A ladder of bounds on the lowest ¹Σg⁺, ³Σu⁺ and ³Σg⁺ levels of BeH₂⁴⁺ (line, R = 2 bohr)

Two electrons move in the continuum around fixed nuclei: H(1), Be and H(2) lie on a line in that order, with spacing R, where R = 2. In atomic units Ĥ = h₁ + h₂ + 1/r₁₂, with h = −∇²/2 − 1/r_H(1) − 4/r_Be − 1/r_H(2). Energies omit the nuclear repulsion, 2·4/2 + 1/4 = 4.25. The point group is D∞h, of whose rotations about the z axis only multiples of 45° are used to sort the states. In each of the sectors ¹Σg⁺ (totally symmetric), ³Σu⁺ (transforming like z) and ³Σg⁺, the levels are E₀ ≤ E₁ ≤ …, with each multiplet counted once. Enclose E₀.

Bounds are rounded outwards (lower ones and ρ down, upper ones up). Percentage gaps come from the printed numbers.

The simplest bound unites the centres. With the hydrogen-like g_A = −∇²/2 − 6/r_A, h = (1/6)g_H(1) + (2/3)g_Be + (1/6)g_H(2), so dropping the repulsion and filling each g's shells gives at least −36 for singlets (1s²) and −22.5 for triplets (1s 2s). The states of h below −0.88 are counted by the eigenvalues above 1 of its Birman–Schwinger kernel. Expanding that in 1950 Sturmians, with a bound on the rest, shows that eigenvalue number 31 is at most 0.956, so there are only 30: 6×σg + 4×σu + 4×πu + 2×πg + 2×δg + δu + φu. Gaussian orbitals |i⟩ approximate those, and 3×σu + 2×πu + 4×σg + πg + δg more allow for correlation. Bounds on their residuals prove h ≥ Σ eᵢ|i⟩⟨i| − 0.88(1 − P), where P projects on all 45. These are the main ones used below, with their radius about the centre of charge, their mean inverse distance from each kind of centre (which shows where they sit) and their e:

orbital | √⟨r²⟩ | ⟨1/r_H(1)⟩ | ⟨1/r_Be⟩ | e
1σg | 0.433 | 0.50 | 4.00 | −9.003
1σu | 1.45 | 0.64 | 0.93 | −3.200
2σg | 1.63 | 0.60 | 0.96 | −3.059
3σg | 2.1 | 0.69 | 0.64 | −2.119
2σu | 2.4 | 0.68 | 0.68 | −1.931
4σg | 3.0 | 0.36 | 0.52 | −1.557
3σu | 3.2 | 0.45 | 0.37 | −1.288
5σg | 4.0 | 0.34 | 0.34 | −1.100
4σu | 4.3 | 0.32 | 0.36 | −1.043

¹Σg⁺ has 10·11/2 (σg⊗σg) + 7·8/2 (σu⊗σu) + 6·7/2 (πu⊗πu) + 3·4/2 (πg⊗πg) + 3·4/2 (δg⊗δg) + 1·2/2 (δu⊗δu) + 1·2/2 (φu⊗φu) = 118 configurations. ³Σu⁺ has 10·7 (σg⊗σu) + 6·3 (πu⊗πg) + 3·1 (δg⊗δu) = 91 configurations. ³Σg⁺ has 10·9/2 (σg⊗σg) + 7·6/2 (σu⊗σu) + 6·5/2 (πu⊗πu) + 3·2/2 (πg⊗πg) + 3·2/2 (δg⊗δg) = 87 configurations. Without repulsion a configuration has its bare energy, the sum of its e. A state with an electron outside P is only known to lie above −9.003 − 0.88 = −9.883, a ceiling on every bound from these orbitals. Bazley's projection restores part of the repulsion: by Cauchy–Schwarz, 1/r₁₂ is at least the operator that is (Q r₁₂ Q)⁻¹ on a set Q of configurations and 0 elsewhere, so that replacement lowers every level.

Alone in Q, a configuration is lifted by 1/⟨r₁₂⟩, which is less than its true ⟨1/r₁₂⟩, while the others stay at their bare energies. The lowest few are:

sector | configuration | bare | ⟨r₁₂⟩ | bare + 1/⟨r₁₂⟩ | ⟨1/r₁₂⟩
¹Σg⁺ | (1σg)² | −9.003 − 9.003 = −18.006 | 0.5468 | −16.18 | 2.50
¹Σg⁺ | 1σg 2σg | −9.003 − 3.059 = −12.062 | 1.561 | −11.42 | 0.899
¹Σg⁺ | 1σg 3σg | −9.003 − 2.119 = −11.122 | 2.029 | −10.63 | 0.620
¹Σg⁺ | 1σg 4σg | −9.003 − 1.557 = −10.560 | 2.854 | −10.21 | 0.493
³Σu⁺ | 1σg 1σu | −9.003 − 3.200 = −12.203 | 1.420 | −11.50 | 0.852
³Σu⁺ | 1σg 2σu | −9.003 − 1.931 = −10.934 | 2.217 | −10.48 | 0.613
³Σu⁺ | 1σg 3σu | −9.003 − 1.288 = −10.291 | 3.020 | −9.96 | 0.373
³Σu⁺ | 1σg 4σu | −9.003 − 1.043 = −10.046 | 4.059 | −9.80 | 0.334
³Σg⁺ | 1σg 2σg | −9.003 − 3.059 = −12.062 | 1.582 | −11.43 | 0.738
³Σg⁺ | 1σg 3σg | −9.003 − 2.119 = −11.122 | 2.035 | −10.63 | 0.575
³Σg⁺ | 1σg 4σg | −9.003 − 1.557 = −10.560 | 2.860 | −10.21 | 0.442
³Σg⁺ | 1σg 5σg | −9.003 − 1.100 = −10.103 | 3.798 | −9.84 | 0.329

With Q made of all configurations of the lowest orbitals (21 s in all), each sector's first two levels are bounded as follows:

orbitals | size of Q in ¹Σg⁺ | E₀ ≥ | E₁ ≥ | size of Q in ³Σu⁺ | E₀ ≥ | E₁ ≥ | size of Q in ³Σg⁺ | E₀ ≥ | E₁ ≥
1 | 1 | −16.178 | −12.062 | 0 | −12.203 | −10.934 | 0 | −12.062 | −11.122
2 | 2 | −16.176 | −12.062 | 1 | −11.499 | −10.934 | 0 | −12.062 | −11.122
3 | 4 | −16.132 | −11.392 | 2 | −11.495 | −10.934 | 1 | −11.430 | −11.122
5 | 5 | −16.128 | −11.389 | 2 | −11.495 | −10.934 | 1 | −11.430 | −11.122
7 | 10 | −16.113 | −11.381 | 6 | −11.463 | −10.419 | 4 | −11.424 | −10.613
12 | 16 | −16.100 | −11.359 | 9 | −11.461 | −10.418 | 7 | −11.408 | −10.613
18 | 29 | −16.095 | −11.358 | 18 | −11.461 | −10.417 | 16 | −11.407 | −10.599
30 | 49 | −16.088 | −11.351 | 34 | −11.455 | −10.399 | 29 | −11.402 | −10.599
36 | 80 | −16.034 | −11.329 | 60 | −11.444 | −10.372 | 55 | −11.388 | −10.585
45 | 118 | −15.811 | −11.284 | 91 | −11.426 | −10.347 | 87 | −11.371 | −10.572

For a normalized ψ of K symmetrized correlated Gaussians, λ = ⟨Ĥ⟩ is an upper bound and r = (Ĥ − λ)ψ is the residual. If λ < ρ ≤ E₁, then (Ĥ − E₀)(Ĥ − ρ) ≥ 0, which gives Temple's E₀ ≥ λ − ‖r‖²/(ρ − λ). Even with half its kinetic energy, h is certified to stay above −18.5. So with T the electrons' kinetic energy and any s > 0, Ĥ + c ≥ (T + s)/2 for c = 37 + s/2. Dividing the product by Ĥ + c discounts the residual's short wavelengths, and gives the weighted bound E₀ ≥ λ − μ(ρ + c)/(ρ − λ) for a certified μ ≥ 2⟨r|(T + s)⁻¹|r⟩. Both norms are rounded up far enough to cover the rounding of λ.

¹Σg⁺ has ρ = −11.284, s = 10 and c = 42:

K | λ | ‖r‖² | μ | Temple's bound | weighted bound | seconds
2 | −15.318 | 119 | 0.709 | −44.9 | −20.717 | 0.05
4 | −15.579 | 74.9 | 0.175 | −33.1 | −16.831 | 0.1
8 | −15.647 | 39.5 | 0.0230 | −24.71 | −15.809 | 0.2
16 | −15.6554 | 13.1 | 0.00178 | −18.66 | −15.6680 | 0.4
32 | −15.656033 | 4.85 | 0.000122 | −16.77 | −15.656891 | 1
64 | −15.6560793 | 1.73 | 4.56×10⁻⁶ | −16.052 | −15.6561114 | 3.2
128 | −15.65608084 | 1.08 | 5.25×10⁻⁷ | −15.904 | −15.65608453 | 12

In the last row ρ − λ = 4.37208084, so the weighted bound subtracts 5.25×10⁻⁷·30.716/4.37208084 ≤ 0.00000369.

³Σu⁺ has ρ = −10.347, s = 10 and c = 42:

K | λ | ‖r‖² | μ | Temple's bound | weighted bound | seconds
2 | −11.089 | 73.0 | 0.544 | −109.5 | −34.296 | 0.05
4 | −11.317 | 52.1 | 0.160 | −65.1 | −16.539 | 0.09
8 | −11.396 | 25.8 | 0.0358 | −36.0 | −12.477 | 0.2
16 | −11.414 | 12.0 | 0.00662 | −22.7 | −11.611 | 0.4
32 | −11.4172 | 6.78 | 0.000770 | −17.76 | −11.4400 | 1.1
64 | −11.41762 | 2.14 | 4.45×10⁻⁵ | −13.42 | −11.41894 | 3.3
128 | −11.417637 | 1.13 | 6.35×10⁻⁶ | −12.48 | −11.417825 | 12

In the last row ρ − λ = 1.070637, so the weighted bound subtracts 6.35×10⁻⁶·31.653/1.070637 ≤ 0.000188.

³Σg⁺ has ρ = −10.572, s = 10 and c = 42:

K | λ | ‖r‖² | μ | Temple's bound | weighted bound | seconds
2 | −11.089 | 78.0 | 0.513 | −162.0 | −42.274 | 0.05
4 | −11.285 | 54.6 | 0.141 | −87.9 | −17.501 | 0.08
8 | −11.345 | 24.3 | 0.0292 | −42.8 | −12.533 | 0.2
16 | −11.3611 | 15.6 | 0.00624 | −31.2 | −11.6097 | 0.4
32 | −11.3640 | 6.00 | 0.000712 | −18.94 | −11.3923 | 1.1
64 | −11.36433 | 1.93 | 4.09×10⁻⁵ | −13.81 | −11.36596 | 3.3
128 | −11.364354 | 1.34 | 4.35×10⁻⁶ | −13.06 | −11.364527 | 12

In the last row ρ − λ = 0.792354, so the weighted bound subtracts 4.35×10⁻⁶·31.428/0.792354 ≤ 0.000173.

Here are the lower bounds together. In brackets is each one's gap to the best upper bound, relative to the ionization energy (the ion's ground energy, from a separate trial function, less this level's upper bound: −9.000 + 15.656 = 6.656 for ¹Σg⁺, −9.000 + 11.417 = 2.417 for ³Σu⁺, −9.000 + 11.364 = 2.364 for ³Σg⁺).

method | ¹Σg⁺ | ³Σu⁺ | ³Σg⁺
united centres | −36 (306%) | −22.5 (459%) | −22.5 (471%)
bare | −18.006 (35%) | −12.203 (32%) | −12.062 (30%)
Bazley, one configuration | −16.178 (7.8%) | −11.499 (3.4%) | −11.430 (2.8%)
Bazley, 45 orbitals | −15.811 (2.3%) | −11.426 (0.35%) | −11.371 (0.28%)
Temple | −15.904 (3.7%) | −12.48 (44%) | −13.06 (72%)
weighted | −15.65608453 (0.000055%) | −11.417825 (0.0078%) | −11.364527 (0.0073%)
E₀ ∈ | [−15.65608453, −15.65608084] | [−11.417825, −11.417637] | [−11.364527, −11.364354]

³Σu⁺ − ¹Σg⁺ is in [4.23825584, 4.23844753], and the first row whose bound on ³Σu⁺ proves that order is "bare". ³Σg⁺ − ¹Σg⁺ is in [4.29155384, 4.29173053], and the first row whose bound on ³Σg⁺ proves that order is "bare". Adding 4.25 for the centres puts ¹Σg⁺ above −11.407, at least 2.190 above separated ground-state Be²⁺ + H⁺ + H⁺ (at most −(4 − 5/16)² ≤ −13.597, by a screened 1s² trial function). Adding 4.25 for the centres puts ³Σu⁺ above −7.168, at least 1.332 above separated ground-state Be³⁺ + H + H⁺ (−8 − 1/2 = −8.5). The lowest triplet is ³Σu⁺, as the same methods give ³Σg⁺ ≥ −11.364527, ³Πu ≥ −11.063, ³Πg ≥ −10.271 and at least −10.127 in every other sector. The last trial functions have these means, which are not bounds (Σ runs over the electrons, and equivalent centres are averaged):

state | kinetic energy | r₁₂ | 1/r₁₂ | Σ1/r_H(1) | Σ1/r_Be
¹Σg⁺ | 13.653 | 0.619 | 2.190 | 1.001 | 7.375
³Σu⁺ | 9.208 | 1.67 | 0.714 | 1.193 | 4.738
³Σg⁺ | 9.436 | 1.78 | 0.651 | 1.134 | 4.796